LiHe₂⁶⁺ as an isosceles triangle with an apex of 75°: a lower bound from the local energy of a combination of Slater functions

An electron moves around these fixed nuclei, with positions (x, y, z) in bohr:
  1: charge 3 at (−0.177, 0, 0)
  2: charge 2 at (0.299, 0.365, 0)
  3: charge 2 at (0.299, −0.365, 0)
E is the ground-state energy. In atomic units, without the constant repulsion between the nuclei, H = −∇²/2 + V, where V is the sum over the nuclei of −(charge)/(distance from the nucleus). Write Δ for ∇².
A variational calculation with many Gaussians gives E ≈ −11.561 (computed). The task is to prove a lower bound without a basis set.

Terms that are alike share a coefficient, and are written as sums:
  Σ is over all the nuclei
  Σ_A is over nucleus 1
  Σ_B is over nuclei 2 and 3
  Σ_K is over the pairs (1, 2) and (1, 3), 0.60 apart
  Σ_L is over the pair (2, 3), 0.73 apart
Inside a sum, a is the electron's distance from the first nucleus and b from the second. So |∇a| = 1 and Δa = 2/a, and c = ∇a·∇b is the cosine of the angle between the directions to the two nuclei. Also r² = x² + y² + z².

For a positive function P, which may have cusps but no kink across a surface, the local energy of φ = P is
  W = Hφ/φ = V − ΔP/(2P).
For any state ψ, integration by parts gives ⟨ψ|H − W|ψ⟩ = ∫|∇ψ − ψ∇φ/φ|²/2 ≥ 0, so E ≥ inf W (Barta's inequality). If P is a linear combination of fixed functions, W ≥ a given bound is one linear constraint on the coefficients for each point, so the best bound comes from linear programs, and needs no integrals. Only a few constraints are active. Adding a multiple of f to P changes W at the rate ((V − W)f − Δf/2)/P. The sum of these rates, weighted by the active constraints' Lagrange multipliers, is the rate at which the best bound starts to change, so it gives the coefficient's sign. The exception is an f that outgrows P far away, as a negative coefficient would then make P negative. Limits are for ε → 0⁺. Where W diverges, the constraint is that its leading coefficient is not negative, and the rates are those of that coefficient. The rates use the printed coefficients. Multipliers and optimized values are only computed. The multipliers add up to 1, apart from those where W diverges, and negligible ones are left out. “Proved” means that P > 0 and W ≥ the bound were verified for all configurations by interval arithmetic on boxes, with 1/r as a coordinate far away, and with each pole bounded through its coefficient. Proved bounds are rounded down, and the gaps and their percentages come from the bounds and E as printed.

Far away, W tends to −k²/2 if P falls off as exp(−kr), so the bound can only approach E if k ≤ √(−2E) ≈ 4.81. Start with equal orbitals on all the nuclei, P = Σ(exp(−4.1a)). At a nucleus, W has a pole with coefficient 4.1/P minus the charge. For one nucleus of each kind:
  nucleus 1: P ≈ 1.171, coefficient 0.501
  nucleus 2: P ≈ 1.136, coefficient 1.609
No pole is negative, and E ≥ −16.7 is proved, which leaves a gap of 5.1 to the computed E. W is lowest at (0.09, 0, 0), 0.27 from nucleus 1, which is constraint (1).

Each new term comes from a scan of simple ones, with exponents and constants sized from the variational calculation. Every candidate in turn is added, with all the coefficients roughly optimized, and is set aside if that fails or makes them very large. One of the rest is picked by how close its bound comes to the computed E, with a penalty for a long formula. The other candidates shown are sampled afterwards, favouring those that gain, but leaving out any that beat it or nearly tie. Pairs of the candidates shown are tried too, though some may be skipped. A pair is kept only if it looks clearly better than those tried that include the term picked and have no tiny coefficient. The search also tries dropping a term that it added earlier. These tries are reported only when they are adopted.

Round 1. About 90 candidates are tried for a term βf, including these:
  f = z² exp(−4.1√(0.2 + r²))/(0.2 + r²), Δf = (2/(0.2 + r²) − 28.7z²/((0.2 + r²)√(0.2 + r²)) − 14z²/(0.2 + r²)² + 16.81r²z²/(0.2 + r²)² + 20.5r²z²/((0.2 + r²)²√(0.2 + r²)) + 8r²z²/(0.2 + r²)³) exp(−4.1√(0.2 + r²)).
  f = Σ_K(exp(−3.28a − 0.82b)), Δf = Σ_K((−6.56/a − 1.64/b + 0.6724(17 + 8c)) exp(−3.28a − 0.82b)).
  f = Σ_B(exp(−4.1a)), Δf = Σ_B((16.81 − 8.2/a) exp(−4.1a)).
  f = Σ_K(exp(−3a − 3b)), Δf = Σ_K((−6/a − 6/b + 18 + 18c) exp(−3a − 3b)).
With all the coefficients optimized again:
  f | rate at (1) | best β | bound
  z² exp(−4.1√(0.2 + r²))/(0.2 + r²) | −1.1 | −0.59 | −16.1
  Σ_K(exp(−3.28a − 0.82b)) | 4.9 | 3.3 | −14.3
  Σ_B(exp(−4.1a)) | −1.4 | −0.65 | −16.1
  Σ_K(exp(−3a − 3b)) | 3.6 | 2.2 | −14.0
Keep Σ_K(exp(−3a − 3b)), so that P = Σ(exp(−4.1a)) + β Σ_K(exp(−3a − 3b)).
With β = 2, E ≥ −14.1 is proved, which leaves a gap of 2.5.
At the optimum, the active constraint is:
  (1) (0.4, 0, 0), 0.38 from nuclei 2 and 3: multiplier 1

Round 2. About 90 candidates are tried for a term γf, including these:
  f = y² exp(−4.1√(0.2 + r²))/(0.2 + r²), Δf = (2/(0.2 + r²) − 28.7y²/((0.2 + r²)√(0.2 + r²)) − 14y²/(0.2 + r²)² + 16.81r²y²/(0.2 + r²)² + 20.5r²y²/((0.2 + r²)²√(0.2 + r²)) + 8r²y²/(0.2 + r²)³) exp(−4.1√(0.2 + r²)).
  f = Σ_L((a − b)² exp(−2.05a − 2.05b)), Δf = Σ_L((4(a − b)/a − 4.1(a − b)²/a − 4(a − b)/b − 4.1(a − b)²/b + 4(1 − c) + 8.405(1 + c)(a − b)²) exp(−2.05a − 2.05b)).
  f = Σ_L(exp(−4.1b)/(1 + a) + exp(−4.1a)/(1 + b)), Δf = Σ_L((−8.2/(a(1 + b)) + 16.81/(1 + b) − 2/(b(1 + b)²) + 8.2c/(1 + b)² + 2/(1 + b)³) exp(−4.1a) + (−8.2/(b(1 + a)) + 16.81/(1 + a) − 2/(a(1 + a)²) + 8.2c/(1 + a)² + 2/(1 + a)³) exp(−4.1b)).
  f = Σ_K((b − a) exp(−4.1b)), Δf = Σ_K((−2/a + 2/b − 8.2(b − a)/b + 8.2(c − 1) + 16.81(b − a)) exp(−4.1b)).
  f = Σ_L(b exp(−4.1a) + a exp(−4.1b)), Δf = Σ_L((2/b − 8.2b/a + 16.81b − 8.2c) exp(−4.1a) + (2/a − 8.2a/b + 16.81a − 8.2c) exp(−4.1b)). It outgrows P far away, so γ ≥ 0.
  f = Σ_A(a exp(−6a)), Δf = Σ_A((2/a − 24 + 36a) exp(−6a)).
With all the coefficients optimized again:
  f | rate at (1) | best γ | bound
  y² exp(−4.1√(0.2 + r²))/(0.2 + r²) | −0.32 | −0.87 | −13.74
  Σ_L((a − b)² exp(−2.05a − 2.05b)) | −1.1 | −4.1 | −12.85
  Σ_L(exp(−4.1b)/(1 + a) + exp(−4.1a)/(1 + b)) | 1.9 | 0.15 | −13.95
  Σ_K((b − a) exp(−4.1b)) | 1.1 | 0.82 | −12.98
  Σ_L(b exp(−4.1a) + a exp(−4.1b)) | −3.4 | no gain (meaning under about 1% of what is left to gain)
  Σ_A(a exp(−6a)) | −0.047 | no gain
Keep Σ_L((a − b)² exp(−2.05a − 2.05b)), so that P = Σ(exp(−4.1a)) + β Σ_K(exp(−3a − 3b)) + γ Σ_L((a − b)² exp(−2.05a − 2.05b)).
With γ = −4 and β = 0.9, E ≥ −12.87 is proved, which leaves a gap of 1.3.
At the optimum, the active constraints are:
  (1) (−0.08, 0.39, 0.28), 0.47 from nucleus 2: multiplier 0.95
  (2) (−0.09, 0, 0.32), 0.33 from nucleus 1: multiplier 0.05

Round 3. So far k = 4.1. Try other values in P = Σ(exp(−ka)) + β Σ_K(exp(−3a − 3b)) + γ Σ_L((a − b)² exp(−0.5ka − 0.5kb)), optimizing the coefficients for each:
  k = 3.4: no bound
  k = 3.8: −12.66
  k = 4.1: −12.85
  k = 4.5: −13.56
  k = 4.8: −14.24
Keep k = 3.8, so that P = Σ(exp(−3.8a)) + β Σ_K(exp(−3a − 3b)) + γ Σ_L((a − b)² exp(−1.9a − 1.9b)).
With γ = −4.1 and β = 1.2, E ≥ −12.68 is proved, which leaves a gap of 1.1.

Round 4. About 90 candidates are tried for a term δf, including these:
  f = r² exp(−3.8√(0.2 + r²)), Δf = (6 + 14.44r⁴/(0.2 + r²) + 3.8r⁴/((0.2 + r²)√(0.2 + r²)) − 26.6r²/√(0.2 + r²)) exp(−3.8√(0.2 + r²)). It outgrows P far away, so δ ≥ 0.
  f = Σ_K(exp(−3.04a − 0.76b)), Δf = Σ_K((−6.08/a − 1.52/b + 0.5776(17 + 8c)) exp(−3.04a − 0.76b)).
  f = Σ_K(exp(−7.5a − 7.5b)), Δf = Σ_K((−15/a − 15/b + 112.5(1 + c)) exp(−7.5a − 7.5b)).
  f = r² exp(−3.8√(0.5 + r²)), Δf = (6 + 14.44r⁴/(0.5 + r²) + 3.8r⁴/((0.5 + r²)√(0.5 + r²)) − 26.6r²/√(0.5 + r²)) exp(−3.8√(0.5 + r²)). It outgrows P far away, so δ ≥ 0.
  f = Σ_L(exp(−1.9a − 1.9b)), Δf = Σ_L((−3.8/a − 3.8/b + 7.22(1 + c)) exp(−1.9a − 1.9b)).
With all the coefficients optimized again:
  f | best δ | bound
  r² exp(−3.8√(0.2 + r²)) | no gain
  Σ_K(exp(−3.04a − 0.76b)) | 0.74 | −12.22
  Σ_K(exp(−7.5a − 7.5b)) | −1.6 | −12.46
  r² exp(−3.8√(0.5 + r²)) | no gain
  Σ_L(exp(−1.9a − 1.9b)) | −0.52 | −12.51
Keep Σ_K(exp(−3.04a − 0.76b)), so that P = Σ(exp(−3.8a)) + β Σ_K(exp(−3a − 3b)) + γ Σ_L((a − b)² exp(−1.9a − 1.9b)) + δ Σ_K(exp(−3.04a − 0.76b)).
With δ = 0.8, γ = −2.8 and β = 1.7, E ≥ −12.23 is proved, which leaves a gap of 0.67.
At the optimum, the active constraints are:
  (1) (0.2, 0.34, 0.28), 0.30 from nucleus 2: multiplier 0.57
  (2) (0.05, 0, 0.31), 0.38 from nucleus 1: multiplier 0.43

Round 5. About 90 candidates are tried for a term ηf, including these:
  f = r² exp(−3.8√(0.2 + r²)). It outgrows P far away, so η ≥ 0.
  f = Σ_K(b exp(−3.8a)), Δf = Σ_K((2/b − 7.6b/a + 14.44b − 7.6c) exp(−3.8a)). It outgrows P far away, so η ≥ 0.
  f = Σ_L(exp(−1.9a − 1.9b)/(a + b)), Δf = Σ_L((−3.8/(a(a + b)) − 3.8/(b(a + b)) + 7.22(1 + c)/(a + b) − 2/(a(a + b)²) − 2/(b(a + b)²) + 7.6(1 + c)/(a + b)² + 4(1 + c)/(a + b)³) exp(−1.9a − 1.9b)).
  f = Σ_K(exp(−1.9a − 1.9b)/(a + b)), Δf = Σ_K((−3.8/(a(a + b)) − 3.8/(b(a + b)) + 7.22(1 + c)/(a + b) − 2/(a(a + b)²) − 2/(b(a + b)²) + 7.6(1 + c)/(a + b)² + 4(1 + c)/(a + b)³) exp(−1.9a − 1.9b)).
  f = Σ_A(exp(−3.8a)), Δf = Σ_A((14.44 − 7.6/a) exp(−3.8a)).
  f = exp(−6√(0.5 + r²)), Δf = (36r²/(0.5 + r²) + 6r²/((0.5 + r²)√(0.5 + r²)) − 18/√(0.5 + r²)) exp(−6√(0.5 + r²)).
  f = Σ_K(exp(−7.5a − 7.5b)).
With all the coefficients optimized again:
  f | rates at (1), (2) | weighted sum | best η | bound
  r² exp(−3.8√(0.2 + r²)) | −0.0092, −0.15 | −0.070 | no gain
  Σ_K(b exp(−3.8a)) | −0.69, −0.59 | −0.65 | no gain
  Σ_L(exp(−1.9a − 1.9b)/(a + b)) | −0.13, −0.25 | −0.18 | −0.13 | −12.20
  Σ_K(exp(−1.9a − 1.9b)/(a + b)) | −0.33, −0.62 | −0.45 | −0.36 | −12.06
  Σ_A(exp(−3.8a)) | −0.44, −0.076 | −0.28 | −0.091 | −12.20
  exp(−6√(0.5 + r²)) | 0.011, 0.047 | 0.026 | 2.5 | −12.17
  Σ_K(exp(−7.5a − 7.5b)) | −0.062, −0.069 | −0.065 | −2.2 | −12.07
Keep Σ_K(exp(−1.9a − 1.9b)/(a + b)), so that P = Σ(exp(−3.8a)) + β Σ_K(exp(−3a − 3b)) + γ Σ_L((a − b)² exp(−1.9a − 1.9b)) + δ Σ_K(exp(−3.04a − 0.76b)) + η Σ_K(exp(−1.9a − 1.9b)/(a + b)).
With η = −0.36, δ = 0.7, γ = −2.8 and β = 2.6, E ≥ −12.08 is proved, which leaves a gap of 0.52.

Round 6. About 90 candidates are tried for a term ζf, including these:
  f = Σ_L(b² exp(−3.8a) + a² exp(−3.8b)), Δf = Σ_L((6 − 7.6b²/a + 14.44b² − 15.2bc) exp(−3.8a) + (6 − 7.6a²/b + 14.44a² − 15.2ac) exp(−3.8b)). It outgrows P far away, so ζ ≥ 0.
  f = Σ_L(ab exp(−7.5a − 7.5b)), Δf = Σ_L((2a/b + 2b/a − 15a(2 + c) − 15b(2 + c) + 2c + 112.5ab(1 + c)) exp(−7.5a − 7.5b)).
  f = Σ_L(exp(−1.9a − 1.9b)/(a + b)).
  f = x² exp(−6√(0.5 + r²)), Δf = (2 + 36r²x²/(0.5 + r²) + 6r²x²/((0.5 + r²)√(0.5 + r²)) − 42x²/√(0.5 + r²)) exp(−6√(0.5 + r²)).
  f = Σ_L(ab exp(−1.9a − 1.9b)), Δf = Σ_L((2a/b + 2b/a − 3.8a(2 + c) − 3.8b(2 + c) + 2c + 7.22ab(1 + c)) exp(−1.9a − 1.9b)). It outgrows P far away, so ζ ≥ 0.
With all the coefficients optimized again:
  f | best ζ | bound
  Σ_L(b² exp(−3.8a) + a² exp(−3.8b)) | no gain
  Σ_L(ab exp(−7.5a − 7.5b)) | −74 | −11.99
  Σ_L(exp(−1.9a − 1.9b)/(a + b)) | −0.091 | −12.04
  x² exp(−6√(0.5 + r²)) | −20 | −11.95
  Σ_L(ab exp(−1.9a − 1.9b)) | no gain
Keep x² exp(−6√(0.5 + r²)), so that P = Σ(exp(−3.8a)) + β Σ_K(exp(−3a − 3b)) + γ Σ_L((a − b)² exp(−1.9a − 1.9b)) + δ Σ_K(exp(−3.04a − 0.76b)) + η Σ_K(exp(−1.9a − 1.9b)/(a + b)) + ζx² exp(−6√(0.5 + r²)).
With ζ = −20, η = −0.3, δ = 0.5, γ = −2.8 and β = 2.2, E ≥ −11.96 is proved, which leaves a gap of 0.40.
At the optimum, the active constraints are:
  (1) (0.22, 0.31, 0.32), 0.33 from nucleus 2: multiplier 0.581
  (2) (−0.34, 0, 0.24), 0.29 from nucleus 1: multiplier 0.26
  (3) (0.08, 0.22, 0), 0.26 from nucleus 2: multiplier 0.15
  (4) (−0.51, 0, 0), 0.33 from nucleus 1: multiplier 0.009

Round 7. About 80 candidates are tried for a term κf, including these:
  f = Σ_K((a + b) exp(−1.9a − 1.9b)), Δf = Σ_K((2/a − 3.8(a + b)/a + 2/b − 3.8(a + b)/b − 7.6(1 + c) + 7.22(1 + c)(a + b)) exp(−1.9a − 1.9b)). It outgrows P far away, so κ ≥ 0.
  f = Σ_L((a − b) exp(−3.8a) + (b − a) exp(−3.8b)), Δf = Σ_L((2/a − 2/b − 15.2 + 7.6b/a + 14.44a − 14.44b + 7.6c) exp(−3.8a) + (−2/a + 2/b − 15.2 + 7.6a/b − 14.44a + 14.44b + 7.6c) exp(−3.8b)).
  f = Σ_A(a exp(−15a)), Δf = Σ_A((2/a − 60 + 225a) exp(−15a)).
  f = Σ_A(a² exp(−6a)), Δf = Σ_A((6 − 36a + 36a²) exp(−6a)).
  f = z² exp(−6√(0.2 + r²)), Δf = (2 + 36r²z²/(0.2 + r²) + 6r²z²/((0.2 + r²)√(0.2 + r²)) − 42z²/√(0.2 + r²)) exp(−6√(0.2 + r²)).
  f = Σ_A(exp(−3.8a)/(1 + a)), Δf = Σ_A((−7.6/(a(1 + a)) + 14.44/(1 + a) − 2/(a(1 + a)²) + 7.6/(1 + a)² + 2/(1 + a)³) exp(−3.8a)).
With all the coefficients optimized again:
  f | rates at (1), (2), (3), (4) | weighted sum | best κ | bound
  Σ_K((a + b) exp(−1.9a − 1.9b)) | 0.82, 0.35, −1.4, 0.82 | 0.36 | 0.044 | −11.94
  Σ_L((a − b) exp(−3.8a) + (b − a) exp(−3.8b)) | 0.29, 0.24, 1.1, 0.15 | 0.40 | 0.26 | −11.87
  Σ_A(a exp(−15a)) | −0.0088, −0.12, −0.071, −0.13 | −0.048 | −0.23 | −11.93
  Σ_A(a² exp(−6a)) | 0.034, 0.095, 0.015, 0.20 | 0.049 | 0.42 | −11.93
  z² exp(−6√(0.2 + r²)) | 0.024, 0.0055, −0.040, −0.030 | 0.0091 | 1.5 | −11.94
  Σ_A(exp(−3.8a)/(1 + a)) | −0.48, 0.49, −0.85, 0.54 | −0.27 | −0.044 | −11.94
Keep Σ_L((a − b) exp(−3.8a) + (b − a) exp(−3.8b)), so that P = Σ(exp(−3.8a)) + β Σ_K(exp(−3a − 3b)) + γ Σ_L((a − b)² exp(−1.9a − 1.9b)) + δ Σ_K(exp(−3.04a − 0.76b)) + η Σ_K(exp(−1.9a − 1.9b)/(a + b)) + ζx² exp(−6√(0.5 + r²)) + κ Σ_L((a − b) exp(−3.8a) + (b − a) exp(−3.8b)).
With κ = 0.26, ζ = −20, η = −0.36, δ = 0.63, γ = −1.85 and β = 2.41, E ≥ −11.87 is proved, which leaves a gap of 0.31.

So far, P = Σ(exp(−3.8a)) + 2.41 Σ_K(exp(−3a − 3b)) − 1.85 Σ_L((a − b)² exp(−1.9a − 1.9b)) + 0.63 Σ_K(exp(−3.04a − 0.76b)) − 0.36 Σ_K(exp(−1.9a − 1.9b)/(a + b)) − 20x² exp(−6√(0.5 + r²)) + 0.26 Σ_L((a − b) exp(−3.8a) + (b − a) exp(−3.8b))
gives E ≥ −11.87. The gap is 2.7% of the binding energy, −E.

The search went further. Those steps are left out, as each gained little or was not proved, but they did lead to a better bound. The best one proved is E ≥ −11.83, which leaves a gap of 0.27, and comes from
  P = Σ(exp(−3.8a)) + 1.8 Σ_K(exp(−3a − 3b)) − 1.6 Σ_L((a − b)² exp(−1.9a − 1.9b)) + 0.64 Σ_K(exp(−3.04a − 0.76b)) − 0.22 Σ_K(exp(−1.9a − 1.9b)/(a + b)) − 24x² exp(−6√(0.5 + r²)) + 0.27 Σ_L((a − b) exp(−3.8a) + (b − a) exp(−3.8b)) + 3 exp(−6√(0.5 + r²)).